One electron on the bare nuclei of C₂H₅OP (SMILES O/C=C/P)

The 9 nuclei of C₂H₅OP are fixed by this idealized Z-matrix, in bohr and degrees:
O1
C2 O1 2.6
C3 C2 2.55 O1 125
P4 C3 3.5 C2 119 O1 180
H5 O1 1.85 C2 109 C3 0
H6 C2 2.05 O1 110 H5 180
H7 C3 2.05 C2 121 O1 0
H8 P4 2.65 C3 99 C2 −145
H9 P4 2.7 C3 99 C2 −45
One nonrelativistic electron in ℝ³ has H = −½Δ − Σ Zᵢ/rᵢ in atomic units. We enclose the deepest levels of this ion, C₂H₅OP³⁹⁺.

Bounds are rounded outwards (lower ones down, upper ones up). Percentages come from the printed numbers.

Near a nucleus Z, the other 8 attract by Φ + U₁ + U₂ + …, where the multipole Uₗ has the angular mean square (Mₗrˡ)²/(2l+1), so M₁ is the field. Its 1s level should be near e = −Z²/2 − Φ. Distances are shown rounded, but all sums use them unrounded.
O1: Φ = 6/2.6 + 6/4.57 + 15/7.74 + 1/1.85 + 1/3.82 + 1/5.11 + 1/9.15 + 1/7.99 ≈ 6.792, so e ≈ −38.792. The fields, 0.89 from C2, 0.29 from H5, 0.29 from C3, 0.25 from P4 and 4 more, combine to M₁ = 1.48; M₂ = 0.403 and M₃ = 0.190.
P4: Φ = 8/7.74 + 6/5.24 + 6/3.5 + 1/8.15 + 1/5.60 + 1/4.86 + 1/2.65 + 1/2.7 ≈ 5.149, so e ≈ −117.649. The fields, 0.49 from C3, 0.22 from C2, 0.14 from H8, 0.14 from H9 and 4 more, combine to M₁ = 0.874; M₂ = 0.155 and M₃ = 0.063.

Cutting space into disjoint balls and their exterior, with Neumann conditions, lowers every level. For a nucleus alone in a ball of radius d, the slopes of hydrogen's regular s and p solutions at Zd give floors, in units of Z²: P (d = 1) has its first two levels above −0.501×225 and −0.126×225; O (d = 1.1) has its first two levels above −0.501×64 and −0.151×64; C (d = 0.7) has no level under −0.522×36; H (d = 0.6) has no level under −2.557. In P4's ball the others attract by at most Σ Z/(distance − 1) ≈ 8/6.74 + 6/4.24 + 6/2.5 + 1/7.15 + 1/4.60 + 1/3.86 + 1/1.65 + 1/1.7, which rounds up to 6.9. The exterior's potential is harmonic, so it is lowest on some ball's surface. For each ball, here are that attraction, the floors under its first two levels, and the floor under the potential on its surface.
ball | others | first | second | surface
O1 | 10.3 | −42.4 | −20.0 | −17.6
C2 | 12.6 | −31.4 | – | −21.2
C3 | 12.5 | −31.3 | – | −21.1
P4 | 6.9 | −119.7 | −35.3 | −21.9
H5 (the worst H) | 12.6 | −15.2 | – | −14.3
So at most 2 levels lie under ρ = −35.3, set by P4's second level, and the ground energy is at least −119.7, against −800 for the united atom. The balls tried give no ρ a full hartree above the 1s levels of C, so those aren't enclosed.

With that count, Temple's lower bound lies about σ²/(−35.3 − e) under the energy of a trial function with variance σ². A plain 1s has σ² ≈ M₁²/Z² + 9M₂²/2Z⁴ + 45M₃²/Z⁶. The factor 1 + Σ Uₗ(1/(lZ²) + r/((l+1)Z)), over l ≤ L, cancels those multipoles and gains about 9M₁²/4Z⁴ + 15M₂²/2Z⁶ + 525M₃²/8Z⁸.
O1: σ² ≈ 1.48²/64 + 0.403²/910 + 0.190²/5825 ≈ 0.034, and with every remainder bounded it is at most 0.035, costing 0.035/3.49 = 0.010. Polarizing gains 0.0012 + 4.6×10⁻⁶ + 1.4×10⁻⁷, and leaves σ² ≤ 0.00025, 2.0×10⁻⁵, 1.2×10⁻⁵ for L = 1, 2, 3.
P4: σ² ≈ 0.874²/225 + 0.155²/11250 + 0.063²/253125 ≈ 0.0034, and with every remainder bounded it is at most 0.0034, costing 0.0034/82.3 = 4.1×10⁻⁵. Polarizing gains 3.4×10⁻⁵ + 1.6×10⁻⁸ + 1.0×10⁻¹⁰, and leaves σ² ≤ 2.4×10⁻⁶, 2.5×10⁻⁸, 8.5×10⁻⁹ for L = 1, 2, 3.

Lehmann's method treats the 2 functions together: if (H−λ)(H−ρ) is negative on the span of m of them, m levels lie between λ and ρ. Terms between sites are bounded by Cauchy–Schwarz. This and Ritz's upper bounds take 0.1 s of interval arithmetic. The table has each level's enclosure without polarization, its widths before rounding as L grows, and the best enclosure.
level | near | L=0 | widths at L=1, 2, 3 | best | width/Φ
1 | P4 | [−117.649251, −117.649208] | 3×10⁻⁸, 3×10⁻¹⁰, 1×10⁻¹⁰ | [−117.649242916, −117.649242915] | 2×10⁻⁸%
2 | O1 | [−38.8018, −38.7919] | 7×10⁻⁵, 5×10⁻⁶, 3×10⁻⁶ | [−38.793132, −38.793128] | 6×10⁻⁵%

To more digits O1's e is in [−38.7919248, −38.7919247], so level 2 lies between 0.00120 and 0.00121 below it. The balls' −119.7 was 1.7% too low.